A one-dimensional mixture of two Bose gases and one Fermi gas with contact repulsion

Spinless particles fill an infinite line, with ħ = 1, total density 1 and pair potentials λc δ(x − x′). We bound the ground-state energy per particle, E, at λ = 0.02, 0.2, 1 and 10.

Species | Density | Mass | c with A | c with B | c with C
A (boson) | 0.1 | 1 | 8 | 2 | 3
B (boson) | 0.5 | 1 | 2 | 3 | 1
C (fermion) | 0.4 | 1 | 3 | 1 | –

Bounds on E and e(γ) are rounded outwards (lower ones down, upper ones up). Gaps come from the printed numbers.

A Lieb–Liniger gas of density n, inverse mass μ and coupling g has the energy density μn³e(γ)/2, with γ = g/(μn). Here e rises from γ at weak coupling to π²/3, and is enclosed from its integral equation, at the unrounded γ. The lowest state of any symmetry is bosonic, so this is a lower bound for any set of species that share μ and g. Split H into such pieces, where the μ's of those that hold a species add to at most its 1/mass, and the g's of those that hold a pair to at most its λc. The pieces' energies add to a lower bound. Like fermions never meet, so their coupling counts as ∞.

λ | Piece | n | μ | g | γ | e(γ) ≥ | Energy
0.02 | ABC | 1 | 0.015 | 0.02 | 1.33 | 0.79234 | 0.00594
0.02 | AB | 0.6 | 0.47 | 0.02 | 0.0709 | 0.063232 | 0.00321
0.02 | AC | 0.5 | 0.0071 | 0.04 | 11.3 | 2.3930 | 0.00106
0.02 | A | 0.1 | 0.5079 | 0.08 | 1.58 | 0.89250 | 0.00023
0.02 | B | 0.5 | 0.515 | 0.02 | 0.0777 | 0.068874 | 0.00222
0.02 | C | 0.4 | 0.9779 | ∞ | ∞ | 3.2898 | 0.10295
So E ≥ 0.1156.
0.2 | ABC | 1 | 0.14 | 0.2 | 1.43 | 0.8327 | 0.0583
0.2 | AB | 0.6 | 0.46 | 0.2 | 0.725 | 0.4963 | 0.0247
0.2 | AC | 0.5 | 0.071 | 0.4 | 11.3 | 2.393 | 0.0106
0.2 | A | 0.1 | 0.329 | 0.8 | 24.3 | 2.812 | 0.0005
0.2 | B | 0.5 | 0.4 | 0.2 | 1.00 | 0.6391 | 0.0160
0.2 | C | 0.4 | 0.789 | ∞ | ∞ | 3.289 | 0.0830
So E ≥ 0.193.
1 | ABC | 1 | 0.43 | 1 | 2.33 | 1.158 | 0.2490
1 | AB | 0.6 | 0.31 | 1 | 5.38 | 1.828 | 0.0612
1 | AC | 0.5 | 0.255 | 2 | 15.7 | 2.597 | 0.0414
1 | A | 0.1 | 0.005 | 4 | 8000 | 3.288 | 8×10⁻⁶
1 | B | 0.5 | 0.26 | 1 | 7.69 | 2.116 | 0.0344
1 | C | 0.4 | 0.315 | ∞ | ∞ | 3.289 | 0.0332
So E ≥ 0.419.
10 | ABC | 1 | 1 | 10 | 10.0 | 2.310 | 1.1550
So E ≥ 1.155. Unused coupling: AA 70, AB 10, AC 20, BB 20.

From above, a group of species shares one Lieb–Liniger wavefunction, with μ averaged over its particles and g over its pairs. Groups that overlap are independent, and add the mean field λc n n′ for each two of their species. Separate domains divide the line; n is then the density inside one, and its energy is weighted by its share.

λ | Group | Domain (share) | n | μ | g | γ | e(γ) ≤ | Energy
0.02 | A | 1 (1) | 0.1 | 1 | 0.16 | 1.60 | 0.9024 | 0.00045
0.02 | B | 1 (1) | 0.5 | 1 | 0.06 | 0.120 | 0.1033 | 0.00646
0.02 | C | 1 (1) | 0.4 | 1 | ∞ | ∞ | 3.290 | 0.10528
Mean field adds 0.00840, so E ≤ 0.1206.
0.2 | AB | 1 (1) | 0.6 | 1 | 103/180 | 0.954 | 0.6163 | 0.0666
0.2 | C | 1 (1) | 0.4 | 1 | ∞ | ∞ | 3.290 | 0.1053
Mean field adds 0.0640, so E ≤ 0.236.
1 | A | 1 (0.13) | 10/13 | 1 | 8 | 10.4 | 2.339 | 0.0692
1 | B | 2 (0.87) | 50/87 | 1 | 3 | 5.22 | 1.805 | 0.1490
1 | C | 2 (0.87) | 40/87 | 1 | ∞ | ∞ | 3.290 | 0.1391
Mean field adds 0.2299, so E ≤ 0.588.
10 | AB | 1 (0.58) | 30/29 | 1 | 515/18 | 27.7 | 2.864 | 0.9195
10 | C | 2 (0.42) | 20/21 | 1 | ∞ | ∞ | 3.290 | 0.5968
So E ≤ 1.517.

Method | λ = 0.02 | λ = 0.2 | λ = 1 | λ = 10
E ≥, pieces of one species (0.02 s per λ) | 0.1121 | 0.152 | 0.226 | 0.299
E ≥, pieces of up to two species (0.06 s) | 0.1153 | 0.189 | 0.393 | 0.870
E ≥, pieces of up to three species (0.07 s) | 0.1156 | 0.193 | 0.419 | 1.155
E ≤, all independent | 0.1206 | 0.237 | 0.647 | 4.500
E ≤, one group | 1.6450 | 1.645 | 1.645 | 1.645
E ≤, all apart | 0.2252 | 0.525 | 0.990 | 1.535
E ≤, best grouping | 0.1206 | 0.236 | 0.588 | 1.517
best gap/upper bound | 4.1% | 18% | 29% | 24%